The order of the low levels of CH⁵⁺ at R = 1.25 bohr

Two electrons move in the continuum around fixed nuclei: C and H are a distance R apart, where R = 1.25. In atomic units Ĥ = h₁ + h₂ + 1/r₁₂, with h = −∇²/2 − 6/r_C − 1/r_H. Energies omit the nuclear repulsion, 6/1.25 = 4.8. The point group is C∞v, of whose rotations about the z axis only multiples of 45° are used to sort the states. Levels are numbered 1¹Σ⁺, 2¹Σ⁺, … in each sector. How much of their order can be proved?

Bounds are rounded outwards (lower ones down, upper ones up). Gaps come from the printed numbers.

The states of h below −2.1 are counted by the eigenvalues above 1 of its Birman–Schwinger kernel. Expanding that in 1300 Sturmians, with a bound on the rest, shows that eigenvalue number 15 is at most 0.893, so there are only 14: 6×σ + 3×π + δ. Gaussian orbitals |i⟩ approximate those, and 6×σ + 3×π + δ more allow for correlation. Bounds on their residuals prove h ≥ Σ eᵢ|i⟩⟨i| − 2.1(1 − P), where P projects on all 28. These are the main ones used below, with their radius about the centre of charge, their mean inverse distance from each kind of centre (which shows where they sit) and their e:

orbital | √⟨r²⟩ | ⟨1/r_C⟩ | ⟨1/r_H⟩ | e
1σ | 0.338 | 6.00 | 0.80 | −18.802
2σ | 0.901 | 1.45 | 1.36 | −5.730
1π | 0.904 | 1.52 | 0.74 | −5.230
3σ | 1.09 | 1.53 | 0.56 | −5.059
4σ | 1.5 | 0.89 | 1.32 | −3.115

Without repulsion a configuration has its bare energy, the sum of its e. A state with an electron outside P is only known to lie above −18.802 − 2.1 = −20.902, a ceiling on every bound from these orbitals. Bazley's projection restores part of the repulsion: by Cauchy–Schwarz, 1/r₁₂ is at least the operator that is (Q r₁₂ Q)⁻¹ on a set Q of configurations and 0 elsewhere, so that replacement lowers every level. Here Q holds all 784 products, and the true Ĥ in the same space gives upper bounds (12 s). Each gap is relative to the level's distance below the one-electron ion at −18.801.

level | leading configuration (uncertified) | its bare energy | lower | upper | gap
1¹Σ⁺ | (1σ)² 99% | −18.802 − 18.802 = −37.604 | −34.244 | −33.999 | 1.6%
1³Σ⁺ | 1σ 2σ 96% | −18.802 − 5.730 = −24.532 | −23.377 | −23.367 | 0.22%
2¹Σ⁺ | 1σ 2σ 95% | −18.802 − 5.730 = −24.532 | −23.249 | −23.213 | 0.82%
1³Π | 1σ 1π 97% | −18.802 − 5.230 = −24.032 | −22.744 | −22.729 | 0.38%
2³Σ⁺ | 1σ 3σ 96% | −18.802 − 5.059 = −23.861 | −22.685 | −22.672 | 0.34%
1¹Π | 1σ 1π 96% | −18.802 − 5.230 = −24.032 | −22.628 | −22.591 | 0.98%
3¹Σ⁺ | 1σ 3σ 95% | −18.802 − 5.059 = −23.861 | −22.539 | −22.496 | 1.2%
3³Σ⁺ | 1σ 4σ 97% | −18.802 − 3.115 = −21.917 | −21.139 | −21.097 | 1.8%
4¹Σ⁺ | 1σ 4σ 95% | −18.802 − 3.115 = −21.917 | −21.095 | −21.034 | 2.7%

The same calculation puts every other level at −20.902 or above, so exactly 4·1 + 1·2 + 3·3 + 1·6 = 21 states lie lower, counting each level's spin and spatial degeneracy. The proved order is 1¹Σ⁺ < 1³Σ⁺ < 2¹Σ⁺ < 1³Π < 2³Σ⁺ < 1¹Π < 3¹Σ⁺ < 3³Σ⁺ < 4¹Σ⁺. Repulsion puts 2³Σ⁺ below 1¹Π, although 1σ 3σ starts 0.171 above 1σ 1π.

Separate Temple–Lehmann bounds with correlated Gaussians narrow 1¹Σ⁺ to [−34.00828455, −34.00827609], 1³Σ⁺ to [−23.369867, −23.369014] and 1³Π to [−22.732257, −22.731395].

Where one configuration makes up at least half of both a triplet and a singlet of the same symmetry, the best of these enclosures test Hund's rule. The means are those of the pure configuration in each spin:

configuration | levels | ⟨r₁₂⟩ | ⟨1/r₁₂⟩ | singlet − triplet | lower level
1σ 2σ | 1³Σ⁺, 2¹Σ⁺ | 0.973, 0.941 | 1.23, 1.44 | [0.120014, 0.156867] | triplet
1σ 1π | 1³Π, 1¹Π | 0.883, 0.837 | 1.37, 1.58 | [0.103395, 0.141257] | triplet
1σ 3σ | 2³Σ⁺, 3¹Σ⁺ | 0.972, 0.945 | 1.23, 1.48 | [0.133, 0.189] | triplet
1σ 4σ | 3³Σ⁺, 4¹Σ⁺ | 1.53, 1.53 | 0.822, 0.891 | [0.002, 0.105] | triplet